Choosing moments to bound the energy of a C₁₀H₁₀ non-Kekulé diradical with one hexagon in the extended Hubbard model

The molecule is C₁₀H₁₀, with the SMILES [CH2]C=Cc1cccc([CH2])c1. Its 10 carbons, numbered in that order, have one π orbital each, and the 10 bonds are 1–2–…–9, 4–10 and 8–10. The Hamiltonian is H = −t Σ hᵢⱼ + U Σ nᵢ↑nᵢ↓ + V Σ (nᵢ − 1)(nⱼ − 1), where hᵢⱼ = Σσ (c†ᵢσ cⱼσ + h.c.) hops along a bond. Here t = 1, U = 4 and V = 1 on the bonds, so energies are in units of t.

E₀ is the lowest energy of this finite lattice model with 10 π electrons. Which of 11 families of constraints raise a lower bound on it most cheaply?

Bounds are rounded outwards (lower ones down, upper ones up). Unless stated otherwise, gaps and percentages come from the printed numbers.

The Hückel levels are ±2.209, ±1.629, ±1.212, ±1 and 0 (twice), so 10 free electrons leave an open shell, with two in the two orbitals at 0, at a total of −12.10. With the interaction, the best determinant found, with Sᶻ = 1, gives E₀ ≤ −5.747, and a Lanczos vector of spin 1 over 63,504 determinants gives E₀ ≤ −6.588. Their difference, 0.841, serves as the correlation energy.

A ground state makes the matrix ⟨A†B⟩ positive semidefinite for A, B in any list of operators, and has ⟨A†(Σnᵢ − 10)⟩ = 0, so the least ⟨H⟩ under these conditions is a lower bound. The first list has 1, cᵢσ, nᵢ, nᵢ↑nᵢ↓, cᵢ↑cᵢ↓, the spins Sᵢ and their adjoints. Averaging over spin rotations and particle–hole conjugation leaves 214 unknown moments, and the bound is −12.099, which up to rounding is no better than dropping the interaction. No state has the optimal moments found. They make atom 2 empty, single and double with probabilities p₀ = 0.000, p₁ = 1.000 and p₂ = 0.000, for which Cauchy–Schwarz limits √(⟨h₁₂⟩² + ⟨h₂₃⟩²) to √(8p₁)(√p₀ + √p₂) = 0.00, yet they have √(1.546² + 1.199²) = 1.96.

At atom 4 the equations of motion are
  [c₄↑, H] = −c₃↑ − c₅↑ − c₁₀↑ + 4n₄↓c₄↑ + φc₄↑,
  [n₄↓c₄↑, H] = 4n₄↓c₄↑ + φn₄↓c₄↑ − (n₄↓c₃↑ − S⁻₄c₃↓ + c†₃↓c₄↑c₄↓) − (n₄↓c₅↑ − S⁻₄c₅↓ + c†₅↓c₄↑c₄↓) − (n₄↓c₁₀↑ − S⁻₄c₁₀↓ + c†₁₀↓c₄↑c₄↓),
where φ = (n₃ − 1) + (n₅ − 1) + (n₁₀ − 1) is the potential of the other atoms.
They suggest some of these 11 candidates, each taken together with adjoints, spin-rotated images and i ↔ j:
- Hubbard operators: nᵢ↓cᵢ↑ on the 10 atoms
- bond hops: c†ᵢσ cⱼσ′ on the 10 bonds
- bond pairs: cᵢσ cⱼσ′ on the 10 bonds
- spin-dressed electrons: Sᶻᵢcⱼ↑ + S⁻ᵢcⱼ↓ on the 10 bonds
- charge-dressed electrons: nᵢcⱼ↑ on the 10 bonds
- pair-dressed holes: c†ⱼ↓cᵢ↑cᵢ↓ on the 10 bonds
- spin-3/2 operators: S⁺ᵢcⱼ↓ on the 10 bonds
- spin-dressed Hubbard operators: Sᶻᵢ(nⱼ↓ − ½)cⱼ↑ + S⁻ᵢ(nⱼ↑ − ½)cⱼ↓ on the 10 bonds
- distant spin dressings: Sᶻᵢcₖ↑ + S⁻ᵢcₖ↓ on the 12 pairs i, k two bonds apart
- two-site density matrices: ρ ⪰ 0 on the 10 bonds
- three-site density matrices: ρ ⪰ 0 on the 12 connected triples

Each round tries every candidate left. The table gives the share of the remaining gap that it closes, and in brackets the moments that it adds. Of those that close at least 2% and a third of the round's largest share, the best per added moment is kept. A row ends when its family is kept. We stop after six rounds. Figures for sets whose bounds aren't printed use unrounded values.

candidate | round 1 | round 2 | round 3 | round 4 | round 5 | round 6
Hubbard operators | 61% (66)
bond hops | 82% (248) | 58% (248) | 6% (236) | 18% (224) | 9% (224) | 9% (188)
bond pairs | 35% (90) | 0% (90) | 0% (78) | 0% (66) | 0% (66) | 1% (66)
spin-dressed electrons | 0% (168) | 20% (238) | 43% (370)
charge-dressed electrons | 50% (168) | 61% (238)
pair-dressed holes | 33% (146) | 3% (226) | 26% (370) | 18% (502) | 23% (502) | 18% (442)
spin-3/2 operators | 0% (112) | 0% (102) | 0% (102) | 12% (66)
spin-dressed Hubbard operators | 0% (192) | 5% (238) | 23% (370) | 15% (490) | 18% (490) | 24% (442)
distant spin dressings | 0% (211) | 15% (299) | 29% (489) | 29% (631) | 20% (599) | 12% (575)
two-site density matrices | 25% (10) | 11% (0) | 0.4% (0) | 0.3% (0) | 1% (0) | 0% (0)
three-site density matrices | 68% (442) | 54% (408) | 20% (348) | 33% (288) | 24% (288)

round | added | moments | largest block | seconds for the kept set | E₀ ≥ | gap/correlation energy
1 | Hubbard operators | 280 | 20 | 0.08 | −8.762 | 259%
2 | charge-dressed electrons | 518 | 40 | 0.2 | −7.445 | 102%
3 | spin-dressed electrons | 888 | 60 | 0.8 | −7.075 | 58%
4 | spin-3/2 operators | 954 | 60 | 1.0 | −7.017 | 51%
5 | three-site density matrices | 1242 | 60 | 3.0 | −6.913 | 39%
6 | spin-dressed Hubbard operators | 1684 | 80 | 4.4 | −6.835 | 29%

The spin-dressed electrons work together with the Hubbard operators: they raise the bound by under 0.001 in round 1, but by 0.437 in round 2. Once the charge-dressed electrons are in, the gain from bond hops falls from 1.253 to 0.050. Leaving one family out of the final set multiplies its gap by 2.4 (Hubbard operators), 1.47 (charge-dressed electrons), 2.1 (spin-dressed electrons), 1.00 (spin-3/2 operators), 1.42 (three-site density matrices) and 1.32 (spin-dressed Hubbard operators).

Here are some uncertified moments of the optima found, beside the trial state's. Spin correlations are left out where the energy needn't fix them yet.

moment | round 1 | round 2 | round 6 | trial state
⟨n₁↑n₁↓⟩ | 0.078 | 0.076 | 0.082 | 0.084
⟨n₂↑n₂↓⟩ | 0.143 | 0.132 | 0.134 | 0.131
⟨n₃↑n₃↓⟩ | 0.118 | 0.101 | 0.116 | 0.109
⟨n₄↑n₄↓⟩ | 0.181 | 0.153 | 0.160 | 0.158
⟨n₅↑n₅↓⟩ | 0.137 | 0.114 | 0.129 | 0.130
⟨h₁₂⟩ | 1.343 | 1.307 | 1.238 | 1.278
⟨h₂₃⟩ | 1.153 | 1.055 | 1.062 | 0.993
⟨h₃₄⟩ | 1.000 | 0.960 | 0.905 | 0.849
⟨h₄₅⟩ | 1.054 | 0.976 | 0.976 | 0.977
⟨h₄,₁₀⟩ | 1.125 | 1.038 | 1.048 | 1.047
⟨S₁·S₂⟩ | – | – | −0.391 | −0.416
⟨S₂·S₃⟩ | – | – | −0.288 | −0.264
⟨S₃·S₄⟩ | – | – | −0.212 | −0.189
⟨S₄·S₅⟩ | – | – | −0.221 | −0.222

The mean occupations per one-electron orbital, each rounded on its own, are:

level | round 1 | round 2 | round 6 | trial state
−2.209 | 1.978 | 1.956 | 1.917 | 1.910
−1.629 | 1.952 | 1.899 | 1.875 | 1.857
−1.212 | 1.917 | 1.826 | 1.834 | 1.815
−1.000 | 1.884 | 1.770 | 1.794 | 1.785
0.000 | 1.000 | 1.000 | 1.000 | 1.000
1.000 | 0.116 | 0.230 | 0.205 | 0.215
1.212 | 0.083 | 0.174 | 0.166 | 0.185
1.629 | 0.049 | 0.102 | 0.125 | 0.143
2.209 | 0.022 | 0.044 | 0.083 | 0.090

With the multipliers checked in interval arithmetic, the families kept give −6.835 ≤ E₀ ≤ −6.588. For other values of V, here is the bracket with the first list and Hubbard operators, and the share of it that one more family closes.

V | 0 | 0.5 | 2 | 4
E₀ ≤ | −5.614 | −6.063 | −8.051 | −18.346
E₀ ≥ | −6.643 | −7.588 | −12.234 | −22.840
bond hops | 3% | 38% | 75% | 68%
bond pairs | 0% | 0% | 0.4% | 0.1%
spin-dressed electrons | 56% | 34% | 9% | 3%
charge-dressed electrons | 21% | 47% | 69% | 64%
pair-dressed holes | 7% | 5% | 2% | 2%
spin-3/2 operators | 0% | 0% | 0% | 0%
spin-dressed Hubbard operators | 28% | 13% | 1% | 2%
distant spin dressings | 28% | 20% | 6% | 1%
two-site density matrices | 0% | 7% | 10% | 3%
three-site density matrices | 28% | 46% | 54% | 53%